Sum-rule bounds on the Van Vleck susceptibility of nitroxyl

Nitroxyl, HNO, lies in the yz plane, with z pointing from N to O and H on the +y side. It has N–H = 1.07 Å, N–O = 1.20 Å and ∠HNO = 109°. Ĥ is the Coulomb Hamiltonian of 8 electrons (8 more are frozen) in 8 orbitals: 5a′² 6a′² 1a″² 7a′² of Hartree–Fock (RHF) in aug-cc-pVDZ, and the 4 virtual combinations spanning their coupled response to a magnetic field along x. Its rounded integrals define a finite-basis problem, not the continuum one. Energies are in Eh, with totals counted from E(RHF) = −129.811 Eh. The Fock levels are 5a′ −0.749 (54% on O), 6a′ −0.669 (54% on O), 1a″ −0.601 (58% on O), 7a′ −0.426 (49% on O), v₁ 0.344, v₂ 0.960, v₃ 1.229 and v₄ 1.552. Percentages are uncertified weights of orbitals on atoms and, below, of vectors in excitations i → a of the RHF determinant (only the largest are listed).

ψ is the lowest of 924 ¹A′ states (in Cs). An excited state n, at ω above it, has strength s = |⟨n|L_x|ψ⟩|², with the electrons' angular momentum taken about the centre of nuclear charge. Bound ξ_xx = ½Σs/ω in atomic units, from the sums m_k = Σsωᵏ, which are expectation values in ψ, and a sharp floor under ω. Bounds are rounded outwards. Widths are taken from the printed bounds; other table entries, intermediate steps and diagnostics use unrounded values.

L_x takes ψ into 923 excited ¹A′ states, as 48% 7a′ → v₁, 13% 6a′ → v₂ and 12% 1a″ → v₄. The lowest (98% 7a′ → v₁) has ω ≥ Δ = 0.448. Both ψ and Δ come from an untimed diagonalization, and are then verified. The sums are m₀ = 7.41409, m₁ = 7.01917, m₂ = 8.93935 and m₃ = 13.4311. Putting every ω at Δ gives Unsöld's ξ_xx ≤ ½m₀/Δ = 3.7070/0.448 ≈ 8.28. The mean is a₁ = m₁/m₀ = 0.94673, so by convexity ξ_xx ≥ 3.7070/0.94673 ≈ 3.91. With the variance b₁² = m₂/m₀ − a₁² ≈ 0.30942, the worst case is a 2×2 matrix with elements a₁, b₁ and a* that has one level at Δ. That needs a* = 0.448 + 0.30942/(0.94673 − 0.448) ≈ 1.068, so ξ_xx ≤ 3.7070/(0.94673 − 0.30942/1.068) ≈ 5.65. From m₃ the true element is a₂ ≈ 1.219, and 3.7070/(0.94673 − 0.30942/1.219) ≈ 5.3 is a lower bound again. In general the sums through m_2k fix k Lanczos steps, and ξ_xx = ½m₀/(a₁ − b₁²/(a₂ − b₂²/…)). As the derivatives of 1/ω alternate in sign, this is too low when cut off after a_k (Gauss), and too high when closed by the a* that puts a pole at Δ (Radau):
k | a_k | b_k | a* | ξ_xx ≥ | ≤ | width/middle
1 | 0.9467 | 0.5563 | 1.068 | 3.91 | 5.65 | 36%
2 | 1.219 | 0.3817 | 1.417 | 5.35 | 5.54 | 3.5%
3 | 1.998 | 1.008 | 2.195 | 5.478 | 5.522 | 0.80%
4 | 2.649 | 0.8319 | 1.973 | 5.5117 | 5.5186 | 0.13%
5 | 3.459 | 1.622 | 2.219 | 5.5153 | 5.5175 | 0.040%
6 | 3.129 | 1.520 | 2.987 | 5.51662 | 5.51730 | 0.012%

The 6 steps take 6 ms. At k = 2, Gauss puts the rounded strengths 4.588 at 0.510 and 2.826 at 1.655, and Radau 3.844 at 0.448, 2.272 at 1.262 and 1.298 at 1.873. The uncertified spectrum's main lines are 3.72 at 0.448 (98% 7a′ → v₁), 0.859 at 1.242 (78% 6a′ → v₂) and 1.36 at 1.771 (95% 1a″ → v₄). Radau's pole at Δ gives 77% of its bound, and the real level 75% of ξ_xx. The upper side has 11% of the unrounded slack.

For comparison, coupled Hartree–Fock with all electrons and all of aug-cc-pVDZ gives ξ_xx = 6.40 (uncertified).